Effective mass along ∇z from the ground state's density, in a body-centred tetragonal lattice with space group I4₁22

In the infinite continuum, H = −∇² + (∇²√ρ)/√ρ has ground state √ρ, where

ρ = 1 + 0.3 C₁ − 0.6 C₂
C₁ = cos x cos z + cos x sin z + cos y cos z − cos y sin z
C₂ = sin x sin y

The coordinates are the phases of the reciprocal basis vectors, in which ∇² = ∂x² + ∂y² + 0.25∂z². For small k along ∇z the lowest band is φ|k|². Bound φ = m/m*, which is also a mean-field condensate's superfluid fraction at this density.

Bounds are rounded outwards (lower ones down, upper ones up). Percentages come from the printed numbers.

For periodic u, the state √ρ exp(iκ(z + u)) has energy κ²J, where J = ⟨ρ|∇(z + u)|²⟩ is a mean over the cell. The best u is exact to order κ², so φ = min J/0.25. Subdividing the cell proves 0.24 ≤ ρ ≤ 1.76, so φ ≥ 0.24. By Cauchy–Schwarz, any conserved current also gives a lower bound. A uniform one gives φ ≥ 1/⟨1/ρ⟩ ≥ 0.78, and straight streamlines (Leggett) the mean of each line's harmonic mean, φ ≥ 0.89. At fixed z, ρ averages to 1, so no u(z) improves on φ ≤ 1.

Any u has a residual r = ∇·ρ∇(z + u), and correcting it would lower J by exactly ⟨r (−∇·ρ∇)⁻¹ r⟩. Replacing ρ there by its extremes puts the minimum between J − R/0.24 and J − R/1.76, where R = ⟨r (−∇²)⁻¹ r⟩. These five waves are needed, with −∇²f = tf:

wave | t | mean square
f₁ = cos x cos z − cos x sin z − cos y cos z − cos y sin z | 1.25 | 1
f₂ = cos x cos y sin 2z | 3 | 1/8
f₃ = cos 2x cos 2z − cos 2y cos 2z | 5 | 1/2
f₄ = cos(2x + y) cos z + cos(2x − y) sin z − cos(x + 2y) cos z + cos(x − 2y) sin z | 5.25 | 1
f₅ = cos(2x + y) sin z + cos(2x − y) cos z + cos(x + 2y) sin z − cos(x − 2y) cos z | 5.25 | 1

∇z·∇C₁ = 0.25 f₁ and ∇z·∇C₂ = 0. So u = 0 has r = 0.075 f₁ and R = 0.075²×1/1.25 ≈ 0.004500, giving 0.925 ≤ φ ≤ 0.990. Next vary u in f₁.

−∇·(C₁∇f₁) = −3 f₂ + (5/4) f₃
−∇·(C₂∇f₁) = −(9/16) f₄ + (9/16) f₅

With coefficient c₁, J = 0.25 − 0.15 c₁ + 1.25 c₁². Near its minimum, u = 0.06 f₁ has J ≈ 0.24550 and
r = 0.054 f₂ − 0.0225 f₃ − 0.02025 f₄ + 0.02025 f₅.
Then R ≈ 0.000328 (37% from f₂, 24% from f₅, 24% from f₄ and the rest from f₃), so 0.9765 ≤ φ ≤ 0.9813. The best u has the symmetry of ∇z·∇ρ, and all such waves up to a cutoff give:

symmetrized waves in u | J/0.25 ≤ | φ ≥ | φ ≤ | width/(1 − φ) | time
1 with t ≤ 1.25 | 0.9821 | 0.9765 | 0.9813 | 24% | 1 ms
3 with t ≤ 3.25 | 0.9815 | 0.9777 | 0.9810 | 17% | 2 ms
7 with t ≤ 5.25 | 0.98058 | 0.97993 | 0.98049 | 2.9% | 1 ms
18 with t ≤ 11 | 0.98042 | 0.98026 | 0.98040 | 0.71% | 1 ms
42 with t ≤ 19 | 0.980378 | 0.980346 | 0.980374 | 0.14% | 2 ms
93 with t ≤ 31.25 | 0.9803679 | 0.9803648 | 0.9803675 | 0.014% | 3 ms
207 with t ≤ 54 | 0.98036681 | 0.98036663 | 0.98036679 | 0.00081% | 7 ms

So 1.02002639 ≤ m*/m ≤ 1.02002656. Second order in ρ − 1 gives 1 − 0.004500/0.25, which is provably too high, by about 8.3% of 1 − φ. Along ∇x, φ lies in [0.9096, 0.9097], so that direction is heavier.

Changing the modulation gives:

ρ | second order | certified φ
1 + 0.15 C₁ − 0.3 C₂ | 0.9955 | [0.9954, 0.9955]
1 − 0.6 C₂ | 1 | 1
1 + 0.3 C₁ | 0.9820 | [0.9812, 0.9813]